11 repelling beads joined by 10 springs into a tree

Classical beads a to k move in a plane. Each of the springs ab, bc, bk, cd, cj, de, ef, eg, eh, ei has the energy r²/2, and each of the 55 pairs of beads adds −ln r, r being their distance. Springs can cross. Enclose the lowest energy E₀.

Bounds are rounded outwards (lower ones down, upper ones up), the best c down, and energies in other dimensions up. Unless stated otherwise, gaps come from the printed bounds.

For any w > 0, −ln r ≥ m(w) − wr²/2 with m = (1 + ln w)/2, and equality at w = 1/r². Giving each pair a weight w leaves Σ m(w) plus a quadratic form in the positions, with the matrix Ω = L − L(w), where L is the springs' graph Laplacian and L(w) that of the weights. So Ω ⪰ 0 proves E₀ ≥ Σ m(w).

Equal weights. The degrees are 1, 3, 3, 2, 5, 1, 1, 1, 1, 1, 1, and det(λ − L) = λ(λ − 1)⁴(λ⁶ − 16λ⁵ + 93λ⁴ − 240λ³ + 269λ² − 110λ + 11). Its lowest nonzero root, 0.1453, must cover the eigenvalue 11w of L(w), so w = 0.0132 (rounded down) and E₀ ≥ −91.51.

Paths. There are 10, 17, 10, 10, 8 pairs at graph distances D = 1, 2, 3, 4, 5. Try w = c/D². By Cauchy–Schwarz a pair's r² is at most D times the sum of r² along a shortest path, so it loads each spring there by c/D, shared equally among such paths. The loads, divided by c, are
de: 1 + 5/2 + 6/3 + 10/4 + 8/5 = 9.6
cd: 1 + 3/2 + 8/3 + 10/4 + 8/5 = 9.2667
bc: 1 + 4/2 + 5/3 + 6/4 + 8/5 = 7.7667
ef eg eh ei: 1 + 4/2 + 1/3 + 2/4 + 2/5 = 4.2333
cj: 1 + 2/2 + 3/3 + 4/4 = 4
ab bk: 1 + 2/2 + 2/3 + 1/4 + 4/5 = 3.7167
Loads up to 1 keep Ω ⪰ 0, so c ≈ 0.1042. The unrounded c gives m ≈ −0.6309, −1.3240, −1.7295, −2.0172, −2.2403 and E₀ ≥ −84.21. Testing Ω directly allows c = 0.1468, for −74.78.

Free weights. E is convex in the Gram matrix of the beads, so its minimum in 10 dimensions is easy to find, and its unrounded distances give the best w, here rounded down.
pairs | D | r | w | m | r in 2D
ab bk | 1 | 1.722 | 0.337 | −0.0438 | 1.71–1.74
bc | 1 | 3.086 | 0.104 | −0.6317 | 3.10
cd | 1 | 3.405 | 0.0862 | −0.7255 | 3.42
cj | 1 | 1.351 | 0.547 | 0.1983 | 1.34
de | 1 | 3.548 | 0.0794 | −0.7666 | 3.59
ef eg eh ei | 1 | 1.840 | 0.295 | −0.1104 | 1.61–1.99
ac ck | 2 | 4.607 | 0.0471 | −1.0277 | 4.61–4.63
ak | 2 | 1.961 | 0.259 | −0.1755 | 1.94
bd | 2 | 6.442 | 0.024 | −1.3649 | 6.47
bj | 2 | 3.229 | 0.0959 | −0.6722 | 3.22
ce | 2 | 6.953 | 0.0206 | −1.4412 | 7.01
df dg dh di | 2 | 4.777 | 0.0438 | −1.0641 | 4.01–5.44
dj | 2 | 4.078 | 0.0601 | −0.9059 | 4.08
fg fh fi gh gi hi | 2 | 2.559 | 0.152 | −0.4419 | 1.81–3.22
ad dk | 3 | 7.911 | 0.0159 | −1.5707 | 7.83–8.05
aj jk | 3 | 4.652 | 0.0462 | −1.0374 | 4.38–4.91
be | 3 | 9.977 | 0.01 | −1.8026 | 10.04
cf cg ch ci | 3 | 8.070 | 0.0153 | −1.5900 | 7.28–8.83
ej | 3 | 7.525 | 0.0176 | −1.5199 | 7.57
ae ek | 4 | 11.421 | 0.00766 | −1.9359 | 11.34–11.64
bf bg bh bi | 4 | 11.051 | 0.00818 | −1.9030 | 10.15–11.90
fj gj hj ij | 4 | 8.620 | 0.0134 | −1.6563 | 7.57–9.49
af ag ah ai fk gk hk ik | 5 | 12.477 | 0.00642 | −2.0242 | 11.27–13.44
Ω has the diagonal 0.261, 2.059, 2.087, 1.543, 3.677, 0.155, 0.155, 0.155, 0.155, 0.133, 0.261, and exact elimination finds only the positive pivots 0.261, 0.378, 0.484, 0.259, 1.21, 0.003, 0.002, 0.002, 0.0006, 0.0004. So E₀ ≥ −65.18. Weights of 14 digits (0.01 s) give −65.12, and with the best of 150 descents in 2D,
−65.12 ≤ E₀ ≤ −64.43.

Relative to the spring energy, which the virial theorem fixes at 27.5, the gap is 98% with equal weights, 72% with paths, 38% with the best c and 2.5% with free weights. The relaxed optimum spans 6 dimensions (numerically), with Σx² = 278, 3.29, 3.27, 3.27, 3.27, 1.92 along its principal axes. The trial has Σx² = 283, 11.9. Of the gap, from unrounded values, 0.3% is the quadratic form Ω, and the tangents lose 99.7%, led by the rows of fg (60.1%), df (13.2%) and ef (6.6%). The best energies found in 1D (−61.11) and in 3D (−64.94) obey the same bound.